Dicke model of 10 qubits with a direct dipole coupling

N = 10 qubits with Pauli matrices X, Y, Z couple to an untruncated mode through q = a + a† and y = ΣXᵢ/√N. In units of a's quantum,
H = a†a + 2ΣZᵢ + 0.5qy − 0.25y².
Enclose the ground energy E over all spin sectors, and ⟨q²⟩.

Bounds and percentage ranges are rounded outwards (lower ends down, upper ends up), and product states' energies are rounded up. Gaps and percentage errors come from the printed numbers.

With |A|² = A†A, a†a = |a − a†|²/4 + q²/4 − 1/2, so the commuting coordinates x = (q, y) have the potential xᵀKx/4, with K = [1, 1; 1, −1]. The qubits' splitting is Δ = 4. If their total spin were an oscillator (Holstein–Primakoff), the squared frequencies would be the eigenvalues of diag(1, 4)(K + diag(0, 4)), so z² − 13z + 8 = 0 and z ≈ 0.648, 12.4. The unrounded roots estimate E as (Σ√z − 5)/2 − 20 ≈ −20.34032. A product state with ⟨X⟩ = 0, and each mode in its best Gaussian state, gives E ≤ −20.25000. Ritz's method on 891 permutation-symmetric states about it gives E ≤ −20.33463, a gain of C ≈ 0.0846.

From below, subtract |A|²/4 for one operator A on each mode and each qubit, as if the ground state were a Gaussian in x.
For a: A = (a − a†) + 0.89q + 0.23y. Its commutator leaves (0.89 − 1)/2 = −0.055.
For a qubit: A = −icY + 2.04(X − y/√10) + (0.45q + 1.76y)/√10. Its own X has the weight 2.04 + (1.76 − 2.04)/10 = 2.012, so c = 4/2.012 ≈ 1.988072 makes the commutator supply 2Z. In the sum over the group, Σ(X − y/√N)² = N − y² and its cross terms cancel, so the group costs 10(c² + 2.04²)/4 ≤ 20.28508.
Let W's rows be the linear forms in x that end each A. What is left of K is
K + diag(0, 2.04²) − WᵀW = [0.0054, 0.0033; 0.0033, 0.0111].
That is positive semidefinite, with the nonzero pivots 0.0054, 0.0091, so E ≥ −0.055 − 20.28508 = −20.34008.

With more digits, and with parts of W left out:
restriction | lower bound | gap/C | time
no x in the mode's A (adiabatic) | −20.766 | 5.1 | 9 ms
W diagonal | −20.933 | 7.1 | 10 ms
no q in the qubits' A | −20.572 | 2.8 | 10 ms
no y in the mode's A | −20.354 | 0.23 | 10 ms
no restriction | −20.33511 | 0.0057 | 10 ms
The oscillator estimate is too low by 6.1% to 6.8% of C.

Re-optimized squares give H + 0.01q² ≥ −20.32327 and H − 0.01q² ≥ −20.34731. Subtracting E ≤ −20.33463 and dividing shows 1.136 ≤ ⟨q²⟩ ≤ 1.268 in the ground state, where a's vacuum has 1.

With one thing changed, and C taken afresh in each row:
change | product state's ⟨X⟩ | its energy | oscillator estimate | E | gap/C
mode–qubit couplings × 0.25 | 0 | −20.250000 | −20.272016 | [−20.269603, −20.269580] | 0.0012
× 0.5 | 0 | −20.250000 | −20.284529 | [−20.281692, −20.281635] | 0.0018
× 0.75 | 0 | −20.25000 | −20.30654 | [−20.30288, −20.30270] | 0.0034
× 1.5 | 0 | −20.2500 | −20.4712 | [−20.4548, −20.4502] | 0.023
× 2 | 0.578 | −20.663 | unstable | [−21.074, −20.885] | 0.85
each N × 4 | 0 | −80.25000 | −80.34032 | [−80.33897, −80.33882] | 0.0017
each N × 20 | 0 | −400.250000 | −400.340321 | [−400.340051, −400.340016] | 3.9e-4